Bazley's projection for a perturbed oscillator in two dimensions

(a) A particle in two dimensions has H = −∇² + V with V = V₀ + P, V₀ = r² and P = 12/(r² + 1)² (ħ²/2m = 1). E₀ is its lowest energy with angular momentum ℓ = 3. Bound E₀ from below using only matrix elements of 1/P.
(b) As in (a), with P = 12/(r² + 2)².
(c) As in (a), with P = 12/(r² + 4)².

Bounds are rounded outwards (lower ones down, upper ones up). Gaps and percentages come from the rounded numbers as printed.

(a) Writing ψ = r³e^(3iθ)f(r) makes f a radial function in 8 dimensions, with ∇²f = f″ + 7f′/r and weight r⁷.

With V₀ alone the levels are eₙ = 4n + 8, so E₀ ≥ 8. As P > 0, Cauchy–Schwarz gives P ≥ Σ|φᵢ⟩(M⁻¹)ᵢⱼ⟨φⱼ| over the first few eigenfunctions, with Mᵢⱼ = (φᵢ, φⱼ/P). This leaves all other levels unmoved. Here 1/P = r⁴/12 + r²/6 + 1/12. In units of ‖φ₀‖², integrals are averages over e^(−r²), with ⟨rⁿ⁺²⟩/⟨rⁿ⟩ = (n + 8)/2.

Start with φ₀ = e^(−r²/2):
  M₀₀ = ⟨1/12 + r²/6 + r⁴/12⟩ = 1/12 + 2/3 + 5/3 = 29/12
The lowest level moves to 8 + 12/29 = 244/29, which is under e₁ = 12 and so bounds E₀.

Add φ₁ = (1 − r²/4)e^(−r²/2), of energy 12 and squared norm 1/4:
  M₀₁ = ⟨1/12 + 7r²/48 + r⁴/24 − r⁶/48⟩ = 1/12 + 7/12 + 5/6 − 5/2 = −1
  M₁₁ = ⟨1/12 + r²/8 + r⁴/192 − r⁶/32 + r⁸/192⟩ = 1/12 + 1/2 + 5/48 − 15/4 + 35/8 = 21/16
On this span the operator is diag(e) + M⁻¹diag(‖φ‖²) = [[1196/139, 16/139], [64/139, 5120/417]]. Its characteristic equation 417E² − 8708E + 44032 = 0 has no root below 8.58, which is under e₂ = 16 and so bounds E₀.

Upper bound. Take f = (1 + r²)φ with φ = e^(−5r²/8), where the prefactor cancels the denominator of P. Averaging over the normalized φ², ⟨rⁿ⁺²⟩/⟨rⁿ⟩ = 2(n + 8)/5, so ⟨r²⟩ = 16/5, ⟨r⁴⟩ = 64/5 and ⟨r⁶⟩ = 1536/25. Then
  norm = ⟨r⁴ + 2r² + 1⟩ = 64/5 + 32/5 + 1 = 101/5
  kinetic = ⟨25r⁶/16 − 15r⁴/8 + 9r²/16⟩ = 96 − 24 + 9/5 = 369/5
  potential = ⟨r⁶ + 2r⁴ + r² + 12⟩ = 1536/25 + 128/5 + 16/5 + 12 = 2556/25
and E₀ ≤ (369/5 + 2556/25)/(101/5) = 4401/505 < 8.715.

So 8.580 ≤ E₀ ≤ 8.715, a gap of 20% of the shift that P causes (0.692). Numerically (uncertified) E₀ ≈ 8.6921. On the same scale the lower bounds 8.000, 8.413 and 8.580 miss it by 100%, 40% and 16%, and the upper by 3.3%.

(b) With V₀ alone the levels are eₙ = 4n + 8, so E₀ ≥ 8. Here 1/P = r⁴/12 + r²/3 + 1/3.

Start with φ₀ = e^(−r²/2):
  M₀₀ = ⟨1/3 + r²/3 + r⁴/12⟩ = 1/3 + 4/3 + 5/3 = 10/3
The lowest level moves to 8 + 3/10, which is under e₁ = 12 and so bounds E₀.

Add φ₁ = (1 − r²/4)e^(−r²/2), of energy 12 and squared norm 1/4:
  M₀₁ = ⟨1/3 + r²/4 − r⁶/48⟩ = 1/3 + 1 − 5/2 = −7/6
  M₁₁ = ⟨1/3 + r²/6 − r⁴/16 − r⁶/48 + r⁸/192⟩ = 1/3 + 2/3 − 5/4 − 5/2 + 35/8 = 13/8
On this span the operator is diag(e) + M⁻¹diag(‖φ‖²) = [[2453/292, 21/292], [21/73, 891/73]]. Its characteristic equation 292E² − 6017E + 29934 = 0 has no root below 8.395, which is under e₂ = 16 and so bounds E₀.

Upper bound. Take f = (2 + r²)φ with φ = e^(−5r²/8), where the prefactor cancels the denominator of P. Averaging over the normalized φ², ⟨rⁿ⁺²⟩/⟨rⁿ⟩ = 2(n + 8)/5, so ⟨r²⟩ = 16/5, ⟨r⁴⟩ = 64/5 and ⟨r⁶⟩ = 1536/25. Then
  norm = ⟨r⁴ + 4r² + 4⟩ = 64/5 + 64/5 + 4 = 148/5
  kinetic = ⟨25r⁶/16 + 5r⁴/4 + r²/4⟩ = 96 + 16 + 4/5 = 564/5
  potential = ⟨r⁶ + 4r⁴ + 4r² + 12⟩ = 1536/25 + 256/5 + 64/5 + 12 = 3436/25
and E₀ ≤ (564/5 + 3436/25)/(148/5) = 1564/185 < 8.455.

So 8.395 ≤ E₀ ≤ 8.455, a gap of 14% of the shift that P causes (0.435). Numerically (uncertified) E₀ ≈ 8.4352. On the same scale the lower bounds 8.000, 8.300 and 8.395 miss it by 100%, 31% and 9.2%, and the upper by 4.6%.

(c) With V₀ alone the levels are eₙ = 4n + 8, so E₀ ≥ 8. Here 1/P = r⁴/12 + 2r²/3 + 4/3.

Start with φ₀ = e^(−r²/2):
  M₀₀ = ⟨4/3 + 2r²/3 + r⁴/12⟩ = 4/3 + 8/3 + 5/3 = 17/3
The lowest level moves to 8 + 3/17 = 139/17, which is under e₁ = 12 and so bounds E₀.

Add φ₁ = (1 − r²/4)e^(−r²/2), of energy 12 and squared norm 1/4:
  M₀₁ = ⟨4/3 + r²/3 − r⁴/12 − r⁶/48⟩ = 4/3 + 4/3 − 5/3 − 5/2 = −3/2
  M₁₁ = ⟨4/3 − r⁴/6 + r⁸/192⟩ = 4/3 − 10/3 + 35/8 = 19/8
On this span the operator is diag(e) + M⁻¹diag(‖φ‖²) = [[2209/269, 9/269], [36/269, 3262/269]]. Its characteristic equation 269E² − 5471E + 26786 = 0 has no root below 8.2107, which is under e₂ = 16 and so bounds E₀.

Upper bound. Take f = (4 + r²)φ with φ = e^(−3r²/5), where the prefactor cancels the denominator of P. Averaging over the normalized φ², ⟨rⁿ⁺²⟩/⟨rⁿ⟩ = 5(n + 8)/12, so ⟨r²⟩ = 10/3, ⟨r⁴⟩ = 125/9 and ⟨r⁶⟩ = 625/9. Then
  norm = ⟨r⁴ + 8r² + 16⟩ = 125/9 + 80/3 + 16 = 509/9
  kinetic = ⟨36r⁶/25 + 168r⁴/25 + 196r²/25⟩ = 100 + 280/3 + 392/15 = 3292/15
  potential = ⟨r⁶ + 8r⁴ + 16r² + 12⟩ = 625/9 + 1000/9 + 160/3 + 12 = 2213/9
and E₀ ≤ (3292/15 + 2213/9)/(509/9) = 20941/2545 < 8.2283.

So 8.2107 ≤ E₀ ≤ 8.2283, a gap of 8.0% of the shift that P causes (0.219). Numerically (uncertified) E₀ ≈ 8.21911. On the same scale the lower bounds 8.0000, 8.1764 and 8.2107 miss it by 100%, 20% and 3.8%, and the upper by 4.2%.